Bounds on the pair-binding energy of a ring of 12 sites in the attractive Hubbard model

The 12 sites have one orbital each, and the 12 bonds are 1–2–…–12 and 1–12. The Hamiltonian is H = −t Σ hᵢⱼ + U Σ nᵢ↑nᵢ↓, where hᵢⱼ = Σσ (c†ᵢσ cⱼσ + h.c.) hops along a bond. Here t = 1 and U = −3, so energies are in units of t.

E(N) is the lowest energy of this finite lattice model with N electrons and any spin. We bound Δ = E(10) + E(8) − 2E(9).

Bounds are rounded outwards (lower ones down, upper ones up). Differences and percentages come from the printed numbers.

The one-electron levels are ±2, ±1.732 (twice), ±1 (twice) and 0 (twice), so nine free electrons leave an open shell, with three in the two orbitals at −1.

energy | N = 8 | N = 9 | N = 10 | second difference
free electrons | −12.928 | −13.928 | −14.928 | 0.000
least interaction energy | −12 | −12 | −15 | −3
best determinant found (upper bounds) | −17.530 | −19.066 | −21.384 | −0.782
Lanczos vector (upper bounds) | −19.039 | −20.581 | −23.053 | −0.930

The Lanczos vectors have spins 0, 1/2 and 0. To prove Δ < 0, a lower bound on E(9) must exceed the mean of its neighbours' upper bounds, −21.046. For each N we minimize ⟨H⟩ over moments for which ⟨A†B⟩ is a positive semidefinite matrix and ⟨A†(Σnᵢ − N)⟩ = 0, averaging over the 24 permutations of the sites that preserve H, and verify the dual solution in interval arithmetic. For N = 9 every multiplet has a member with total Sᶻ = ½, so that is fixed too. Rung 0 draws A and B from 1, cᵢσ, nᵢ, nᵢ↑nᵢ↓, cᵢ↑cᵢ↓ and the spins Sᵢ, and each later rung adds a family, all together with adjoints, spin-rotated images and i ↔ j.

rung | added | most moments | seconds | E(8) ≥ | E(9) ≥ | E(10) ≥ | Δ ≥ | Δ ≤
0 | – | 63 | 0.2 | −24.929 | −25.929 | −29.929 | −13.696 | 9.766
1 | nᵢ↓cᵢ↑ on the 12 sites | 87 | 0.2 | −19.931 | −21.771 | −23.922 | −2.691 | 1.450
2 | c†ⱼ↓cᵢ↑cᵢ↓ on the 12 bonds | 160 | 0.4 | −19.869 | −21.637 | −23.852 | −2.559 | 1.182
3 | nᵢcⱼ↑ on the 12 bonds | 269 | 0.7 | −19.435 | −21.170 | −23.485 | −1.758 | 0.248
4 | c†c and cc on all 66 pairs (the D, Q and G conditions) | 955 | 21 | −19.254 | −20.959 | −23.358 | −1.450 | −0.174
5 | c†ₖ↓cᵢ↑cᵢ↓ on the 12 pairs i, k two bonds apart | 1075 | 22 | −19.212 | −20.920 | −23.307 | −1.357 | −0.252
6 | nᵢcₖ↑ on the 12 pairs i, k two bonds apart | 1228 | 27 | −19.203 | −20.899 | −23.287 | −1.328 | −0.294
7 | Sᶻᵢcⱼ↑ + S⁻ᵢcⱼ↓ on the 12 bonds | 1424 | 28 | −19.173 | −20.842 | −23.251 | −1.262 | −0.408

Rung 4 is the first to prove Δ < 0, so no chemical potential makes N = 9 the ground state. Moving one electron between two separate copies that hold 9 each lowers their total energy by 0.408 to 1.262. The last brackets on the three energies are 0.134, 0.261 and 0.198 wide, which makes that on Δ 0.854 wide, or 92% of the trial states' |Δ|.

Rung 7 gives these bounds when it is told less about the sector. With only the mean number fixed, it admits an equal mixture of 8 and 10 electrons, so no list of operators could prove Δ < 0.

rung 7 with | E(8) ≥ | E(9) ≥ | E(10) ≥ | Δ ≥ | Δ ≤
no condition on Sᶻ | −19.173 | −21.254 | −23.251 | −1.262 | 0.416
only ⟨Σnᵢ⟩ = N | −19.173 | −21.255 | −23.251 | −1.262 | 0.418

These are some of the last rung's uncertified moments, with the symmetry-averaged trial states' in brackets.

moment | N = 8 | N = 9 | N = 10
⟨n₁⟩ | 0.667 (0.667) | 0.750 (0.750) | 0.833 (0.833)
Σ⟨nᵢ↑nᵢ↓⟩ | 2.683 (2.649) | 2.892 (2.765) | 3.472 (3.398)

Around other electron numbers, rung 7 gives:

N | E(N) ≥ | E(N) ≤ | Δ ≥ | trial Δ | Δ ≤
5 | −11.923 | −11.804 | – | – | –
6 | −14.777 | −14.684 | 0.875 | 1.210 | 1.396
7 | −16.570 | −16.354 | −1.242 | −1.015 | −0.583
8 | −19.173 | −19.039 | 0.666 | 1.143 | 1.411
9 | −20.842 | −20.581 | −1.262 | −0.930 | −0.408
10 | −23.251 | −23.053 | 0.766 | 1.312 | 1.708
11 | −24.498 | −24.213 | −1.295 | −0.909 | −0.339
12 | −26.470 | −26.282 | 0.568 | 1.138 | 1.514
13 | −27.498 | −27.213 | – | – | –